Freezing one spin at a time: a lower bound for a 12-site piece of the triangular lattice in the Hubbard model

The sites, with one orbital each, lie on a triangular grid:

   1
 2   3   4   5   6
       7       8
         9  10  11
          12

The 17 nearest-neighbour bonds are 1–2–3–4–5–6, 9–10–11, 1–3, 3–7, 4–7, 5–8, 6–8, 7–9, 8–10, 8–11, 9–12 and 10–12. The Hamiltonian is H = −t Σ hᵢⱼ + U Σ nᵢ↑nᵢ↓, where hᵢⱼ = Σσ (c†ᵢσ cⱼσ + h.c.) hops along a bond. Here t = 1 and U = 1, so energies are in units of t.

We bound E₀, the lowest energy of this finite lattice model with 10 electrons, from below using only 12×12 matrices.

Bounds are rounded outwards (lower ones down, upper ones up), unless marked “about”. Gaps and percentages come from the printed numbers.

The one-electron levels are −3.021, −2.498, −1.879, −1.239, −0.360, 0.347, 1 (twice), 1.323, 1.532, 1.795 and 2, so 10 free electrons close a shell below a gap of 0.707. Minimizing the one-body part and the interaction separately gives about −17.99. From above, the best determinant found gives −15.8915 and a Lanczos vector of spin 0 over 627,264 determinants gives E₀ ≤ −16.0619, a correlation energy of 0.1704.

Every multiplet has a state with five electrons of each spin. Write H = H↑ + H↓, where H↑ has the up spins' one-body terms and half of the interaction. The down electrons don't move in H↑ (a Falicov–Kimball model), so its minimum is found by freezing them on five sites, raising those by 0.5, and filling the lowest five levels. H↓ has the same minimum. There are 792 patterns, in 306 symmetry classes, and all were bounded in interval arithmetic in 0.01 s. These are the lowest eight and the highest two. A bond is cut if just one of its ends holds a frozen electron.

frozen on | equivalent patterns | bonds cut | moving electrons there | energy ≥
{1, 3, 4, 6, 10} | 4 | 11 | 1.62 | −8.0979
{1, 4, 6, 8, 10} | 4 | 11 | 1.62 | −8.0959
{1, 3, 4, 6, 8} | 4 | 9 | 1.64 | −8.0934
{1, 4, 6, 9, 10} | 4 | 12 | 1.61 | −8.0933
{1, 4, 6, 8, 9} | 4 | 12 | 1.61 | −8.0930
{1, 3, 6, 8, 10} | 4 | 10 | 1.65 | −8.0930
{1, 3, 4, 6, 9} | 4 | 10 | 1.61 | −8.0929
{1, 3, 6, 8, 12} | 4 | 10 | 1.64 | −8.0918
{5, 6, 8, 10, 11} | 2 | 3 | 2.09 | −7.9307
{5, 6, 9, 11, 12} | 1 | 8 | 2.08 | −7.9201

With {1, 3, 4, 6, 10} frozen, the filled levels are −2.834, −2.212, −1.754, −1.045 and −0.253, and the next is 0.557. Before rounding, the filled levels add up to the table's first energy, so E₀ ≥ 2×(−8.0979) = −16.1958. That closes 93% of the distance from −17.99 to the upper bound and leaves 79% of the correlation energy.

Nothing yet makes the frozen and the moving electrons share one density, as the two spins do at Sᶻ = 0 in any multiplet. Adding Σ wᵢ(nᵢ↑ − nᵢ↓) to H↑ and subtracting it from H↓ leaves H unchanged, and keeps the halves mirror images. A moving electron now pays wᵢ and a frozen one −wᵢ. The table gives mean densities per spin and site for the pattern above, each rounded on its own, and tuned values of w, with w₁ = 0.

equivalent sites | frozen | moving | trial state | w
1, 2 | 1/2 | 0.40 | 0.40 | 0
3 | 1 | 0.35 | 0.38 | 0
4, 7 | 1/2 | 0.42 | 0.41 | 0
5, 9 | 0 | 0.46 | 0.42 | 0.01
6, 12 | 1/2 | 0.38 | 0.42 | 0
8, 10 | 1/2 | 0.37 | 0.40 | 0.01
11 | 0 | 0.60 | 0.52 | 0.07

lowest patterns now | bonds cut | filled levels' sum ≥ | Σw over the pattern | energy ≥
{1, 4, 6, 9, 11} | 12 | −7.9781 | 0.08 | −8.0581
{1, 4, 6, 8, 10} | 11 | −8.0364 | 0.02 | −8.0564
{1, 4, 6, 9, 10} | 12 | −8.0363 | 0.02 | −8.0563
{1, 4, 6, 8, 9} | 12 | −8.0355 | 0.02 | −8.0555
{3, 6, 8, 9, 10} | 11 | −8.0238 | 0.03 | −8.0538
{1, 6, 8, 9, 10} | 9 | −8.0237 | 0.03 | −8.0537

So E₀ ≥ 2×(−8.0581) = −16.1162, and the gap shrinks by 59%, to 32% of the correlation energy. For other U and electron numbers N the same steps give:

U | N | a lowest pattern at w = 0 | bonds cut | E₀ ≥ | with tuned w | E₀ ≤ (determinant)
−4 | 10 | {1, 4, 6, 9, 11} | 12 | −29.987 | −29.664 | −27.146
0.5 | 10 | {1, 3, 6, 8, 10} | 10 | −17.051 | −17.009 | −16.941
2 | 10 | {1, 4, 6, 8, 9} | 12 | −14.748 | −14.634 | −13.794
4 | 10 | {1, 4, 6, 8, 12} | 11 | −12.662 | −12.498 | −10.182
8 | 10 | {1, 4, 6, 11, 12} | 11 | −10.385 | −10.126 | −6.870
16 | 10 | {1, 4, 6, 11, 12} | 11 | −8.774 | −8.288 | −4.956
1 | 4 | {6, 12} | 4 | −10.899 | −10.692 | −10.632
1 | 6 | {1, 2, 11} | 4 | −14.447 | −14.076 | −13.972
1 | 8 | {1, 6, 11, 12} | 8 | −16.325 | −16.054 | −15.905
1 | 12 | {1, 2, 3, 5, 8, 10} | 9 | −14.915 | −14.462 | −14.215
1 | 14 | {3, 5, 6, 8, 9, 10, 12} | 8 | −12.073 | −11.704 | −11.337
1 | 16 | {3, 4, 5, 7, 8, 9, 10, 11} | 6 | −8.818 | −8.073 | −7.767